The spin of six strongly repelling electrons on a seven-site cluster with 13 bonds

The seven sites have one orbital each, and the 13 bonds are 1–2–…–7, 1–7, 2–4, 2–6, 3–7, 4–6, 4–7 and 5–7. The Hamiltonian is H = −Σ tᵢⱼhᵢⱼ + U Σ nᵢ↑nᵢ↓, where hᵢⱼ = Σσ (c†ᵢσ cⱼσ + h.c.) hops along a bond. The hopping tᵢⱼ is 1.5 on 2–3, and 1 on the other bonds.

This finite Hubbard model holds six electrons, and E(S) is its lowest energy with total spin S. Which spin does the ground state have at large U, and from which U on can that be proved?

Each U that suffices for the proof is rounded up, as are bounds marked ≤. Ratios come from the printed numbers.

The one-electron levels are −4.07354, −1.08243, −0.33131, 0.23638, 1.12783, 1.43026 and 2.69282. The fully polarized state fills the lowest six, for an energy of −2.6928 at any U. There is one hole, and the product of the matrix elements −t is negative around the loop through sites 2, 3 and 4, so Nagaoka's sign condition fails. Let T be the hopping, P project on states with no doubly occupied site, and Q = 1 − P. At U = ∞ only PTP is left.

S | multiplets in P | in Q | lowest of T | lowest of PTP
0 | 35 | 455 | −10.9746 | −3.1601
1 | 63 | 525 | −10.4069 | −3.2696
2 | 35 | 105 | −8.1966 | −3.1720
3 | 7 | 0 | −2.6928 | −2.6928

The triplet wins at U = ∞, and since that state feels no repulsion, its energy E* ≈ −3.2696 is an upper bound at every U. For another spin, let γ be the height of PTP above E*, and κ the depth of T below E*, so that Q(H − E*)Q ≥ U − κ. With B = QTP, the Schur complement shows that this spin lies above E* once U > κ + ‖B(PTP − E*)⁻¹B†‖, and more crudely once U > κ + ‖B‖²/γ. For S = 0 the crude value is about 7.7050 + 30.55/0.1095. Keeping all of QHQ gives the exact U at which the spin passes E*. Each value is rounded up and verified (0.2 s in all), and covers every larger U. S = 3 has no states in Q, and stays above E*.

S | κ | γ | ‖B‖² | U that suffices: crude | with the resolvent | with all of QHQ
0 | 7.7050 | 0.1095 | 30.55 | 287 | 224 | 215
2 | 4.9270 | 0.0976 | 19.09 | 201 | 177 | 171

So the ground state is a triplet for every U ≥ 215. The crude test asks for 1.33 times that, and the resolvent for 1.04 times. The limit is set by S = 0, although S = 2 comes closer at U = ∞. The triplet's own energy is lower at finite U, and an upper bound found at one U holds for all smaller U. Using it in place of E* extends the proof a step at a time.

from U | E(1) ≤ | first other spin to reach it | proved down to U
215 | −3.3671 | 0 | 114
114 | −3.4537 | 0 | 79.9
79.9 | −3.5324 | 0 | 63
63 | −3.6030 | 0 | 52.8
52.8 | −3.6674 | 0 | 46.1
46.1 | −3.7251 | 0 | 41.3
41.3 | −3.7778 | 0 | 37.7
37.7 | −3.8261 | 0 | 35

Together these prove S = 1 for all U ≥ 35, where we stop. Uncertified values of E(S) − E*, for the spins that depend on U, are:

U | S = 0 | S = 1 | S = 2
10 | −2.030 | −1.968 | −1.425
20 | −1.032 | −1.037 | −0.710
50 | −0.358 | −0.420 | −0.232
100 | −0.125 | −0.210 | −0.068
200 | −0.008 | −0.105 | 0.015
500 | 0.062 | −0.042 | 0.064
1000 | 0.086 | −0.021 | 0.081

Other electron numbers N < 7 go the same way.

N | E* | other S | κ | γ | ‖B‖² | U with the resolvent | with all of QHQ
2 | −6.6900 (S = 0) | 1 | −1.5340 | 1.5340 | 0.00 | 0 | 0
3 | −6.8721 (S = 1/2) | 3/2 | −1.3848 | 1.3848 | 0.00 | 0 | 0
4 | −6.4999 (S = 1) | 0 | 3.8120 | 0.0197 | 27.40 | 958 | 950
4 | the same | 2 | −1.2490 | 1.2490 | 0.00 | 0 | 0
5 | −5.2651 (S = 3/2) | 1/2 | 5.3782 | 0.0825 | 28.13 | 279 | 271
5 | the same | 5/2 | −1.1420 | 1.1420 | 0.00 | 0 | 0